Casimir inequalities for a spin-(½, ½, 1, 1) Heisenberg strip with four sites, one square and four heptagons per cell

Each cell n ∈ ℤ has spins aₙ, bₙ, cₙ and dₙ of lengths ½, ½, 1 and 1 (ħ = 1), and

H = Σₙ [aₙ·dₙ + cₙ·bₙ₊₁ + aₙ·aₙ₊₁ + bₙ·bₙ₊₁ + bₙ·aₙ₊₁ + dₙ·cₙ₊₁].

Bound the ground-state energy per cell, e, in exact rationals by adding angular momenta.

Bounds are rounded outwards (lower ones down, upper ones up), but a fraction's decimal after ≈ is rounded to the nearest. The gap and percentages come from the printed bounds.

Averaged over n, let x = ⟨aₙ·dₙ + cₙ·bₙ₊₁⟩/2, y = ⟨aₙ·aₙ₊₁ + bₙ·bₙ₊₁⟩/2, z = ⟨bₙ·aₙ₊₁⟩ and u = ⟨dₙ·cₙ₊₁⟩, so that e = 2x + 2y + z + u. A block here is two groups of spins, with one coupling inside each and one between them. The pairs in a group of total length A add up to [A(A + 1) − Σs(s + 1)]/2, and groups of lengths A ≥ B have a scalar product in [−B(A + 1), AB]. A block's lowest level, averaged over its images under the lattice's symmetries, is a linear inequality on the means, and a linear program combines these.

Single bonds give x ≥ −1, y ≥ −3/4, z ≥ −3/4 and u ≥ −2, so e ≥ −2 − 3/2 − 3/4 − 2 = −25/4 = −6.25.

Blocks of three spins:
- a₁·(d₁ + a₂) ≥ −½×(3/2 + 1), so x + y ≥ −5/4 (the last optimum had −7/4).
- d₁·(a₁ + c₂) ≥ −1×(3/2 + 1), so x + u ≥ −5/2 (was −3).
- a₂·(a₁ + b₁) ≥ −½×(1 + 1), so y + z ≥ −1 (was −3/2).
Then e = (x + y) + (x + u) + (y + z) ≥ −5/4 − 5/2 − 1 = −19/4 = −4.75. An optimal point is x = −3/4, y = −1/2, z = −1/2, u = −7/4.

Blocks of four spins:
- a₂·(a₁ + d₂ + a₃) ≥ −½×(2 + 1), so x + 2y ≥ −3/2 (was −7/4).
- a₂·(a₁ + b₁ + d₂) ≥ −½×(2 + 1), so x + y + z ≥ −3/2 (was −7/4).
- a₂·(a₁ + b₁ + a₃) ≥ −½×(3/2 + 1), so 2y + z ≥ −5/4 (was −3/2).
Then e = (1/3)(x + 2y) + (2/3)(x + y + z) + (x + u) + (1/3)(2y + z) ≥ −1/2 − 1 − 5/2 − 5/12 = −53/12 ≈ −4.4167. An optimal point is x = −2/3, y = −5/12, z = −5/12, u = −11/6.

Blocks of five spins:
- a₂·(a₁ + b₁ + d₂ + a₃) ≥ −½×(5/2 + 1), so x + 2y + z ≥ −7/4 (was −23/12).
Then e = (x + 2y + z) + (x + u) ≥ −7/4 − 5/2 = −17/4 = −4.25. An optimal point is x = −1/2, y = −1/4, z = −3/4, u = −2. Such blocks of six gain nothing in x, y, z and u alone.

All two-group blocks of up to six among nine consecutive spins (ordered a₁, b₁, c₁, d₁, a₂, …), with 20 unknowns, give e ≥ −4.1231 from 20 inequalities, a separate certificate that is not printed.

From above, take products of blocks in which two groups at full length are coupled to their least total spin. The projection theorem gives the moments, and a bond between blocks has their product. Periods of 1 and 2 cells were searched.
- Single spins, repeated every two cells: point a₁, b₂, c₂, d₂ up and b₁, c₁, d₁, a₂ down. Then x = −1/2, y = −1/4, z = 1/4 and u = −1, so e ≤ −9/4 = −2.25.
- Pairs, repeated every cell: couple b₁ with a₂ to a singlet, so that ⟨b₁·a₂⟩ = −3/4; couple d₁ with c₂ to a singlet, so that ⟨d₁·c₂⟩ = −2. Then x = 0, y = 0, z = −3/4 and u = −2, so e ≤ −11/4 = −2.75.
- Up to five spins, repeated every cell: couple a₁ + c₂ (spin 3/2) with d₁ + b₃ (spin 3/2) to a singlet, so that, for example, ⟨a₁·b₃⟩ = −5/12, ⟨d₁·c₂⟩ = −5/3 and ⟨a₁·d₁⟩ = −5/6. Then x = −5/6, y = 0, z = 0 and u = −5/3, so e ≤ −10/3 ≈ −3.3333.

Numerically, locally translation-invariant density matrices on 9 spins certify e ≥ −4.052 (1 s for the best cluster tried), and a matrix-product state of bond dimension 32 certifies e ≤ −3.710 (2 s). The gap between the rational bounds −4.1231 (from all two-group blocks) and −10/3 is 0.790, about 21% of |e| ≈ 3.710.

The matrix-product state has x = −0.784, y = −0.203, z = −0.157 and u = −1.580 (uncertified). Its excess over −17/4, which includes its own error, is the sum of each inequality's slack times its multiplier:

inequality | slack | multiplier | product
x + 2y + z ≥ −7/4 | 0.403 | 1 | 0.403
x + u ≥ −5/2 | 0.136 | 1 | 0.136

These products, from the rounded means, add up to 0.539.

With coupling J on the u bonds, e = 2x + 2y + z + Ju. Leaving out the uncoupled pairs, the inequalities above give:

J | optimal x, y, z, u | e ≥
0 to 1 | −1, −1/4, −1/4, −3/2 | −11/4 − (3/2)J
1 to 4 | −1/2, −1/4, −3/4, −2 | −9/4 − 2J